Temple's bound as a function of the coupling for a hindered plane rotor

A plane rotor has H = −d²/dθ² + V with V = gP and P = −cos 2θ, on 2π-periodic functions and in units of its rotational constant. E₀ is its lowest energy. Enclose E₀ by explicit functions of a small g ≥ 0.

Bounds are rounded outwards (lower ones down, upper ones up). Percentage gaps come from the rounded numbers as printed.

The ground state has no node, so work among states even in θ. Put c = cos θ ∈ [−1, 1].

At g = 0, φ = 1 has energy 0 and the next level is 1. As
  P + 1 = 2 − 2c² = 2(1 − c²) ≥ 0
the next level stays at or above 1 − g. Averaging over the normalized measure, ⟨cⁿ⁺²⟩/⟨cⁿ⟩ = (n + 1)/(n + 2) and odd moments vanish, so ⟨c²⟩ = 1/2, ⟨c⁴⟩ = 3/8, ⟨c⁶⟩ = 5/16 and ⟨c⁸⟩ = 35/128. Then
  ⟨P⟩ = ⟨−2c² + 1⟩ = −1 + 1 = 0
  ⟨P²⟩ = ⟨4c⁴ − 4c² + 1⟩ = 3/2 − 2 + 1 = 1/2
so for g < 1, Temple's inequality puts E₀ between η = 0 and η − (1/2)g²/(1 − g).

The state ψ = (1 + gh)φ with h = c²/2 − 1/4 has ⟨h⟩ = 0 and cancels the first order, leaving (H − η)ψ = g²Rφ with R = Ph = −c⁴ + c² − 1/4. Here
  ⟨h²⟩ = ⟨c⁴/4 − c²/4 + 1/16⟩ = 3/32 − 1/8 + 1/16 = 1/32
  ⟨R⟩ = ⟨−c⁴ + c² − 1/4⟩ = −3/8 + 1/2 − 1/4 = −1/8
  ⟨hR⟩ = ⟨−c⁶/2 + 3c⁴/4 − 3c²/8 + 1/16⟩ = −5/32 + 9/32 − 3/16 + 1/16 = 0
  ⟨R²⟩ = ⟨c⁸ − 2c⁶ + 3c⁴/2 − c²/2 + 1/16⟩ = 35/128 − 5/8 + 9/16 − 1/4 + 1/16 = 3/128
So the squared norm is N = 1 + g²/32, and the form of H − η is q = −g²/8. With Δ = 1 − g, Temple's inequality reads (Δq − g⁴⟨R²⟩)/(ΔN − q) ≤ E₀ − η ≤ q/N while ΔN > q, that is
  (−g²/8 + g³/8 − 3g⁴/128)/(1 − g + 5g²/32 − g³/32) ≤ E₀ − η ≤ (−g²/8)/(1 + g²/32)
Both sides start with the second-order term −g²/8.

At three couplings, the last bounds on E₀ and their gap as a share of the second-order term are
g | lower | upper | numerical (uncertified) | size of that term | gap
1/10 | −0.00125048 | −0.00124960 | −0.00124966 | 0.00125 | 0.070%
1/4 | −0.007838 | −0.007797 | −0.007799 | 0.00781 | 0.52%
1/2 | −0.03194 | −0.03100 | −0.03104 | 0.0313 | 3.0%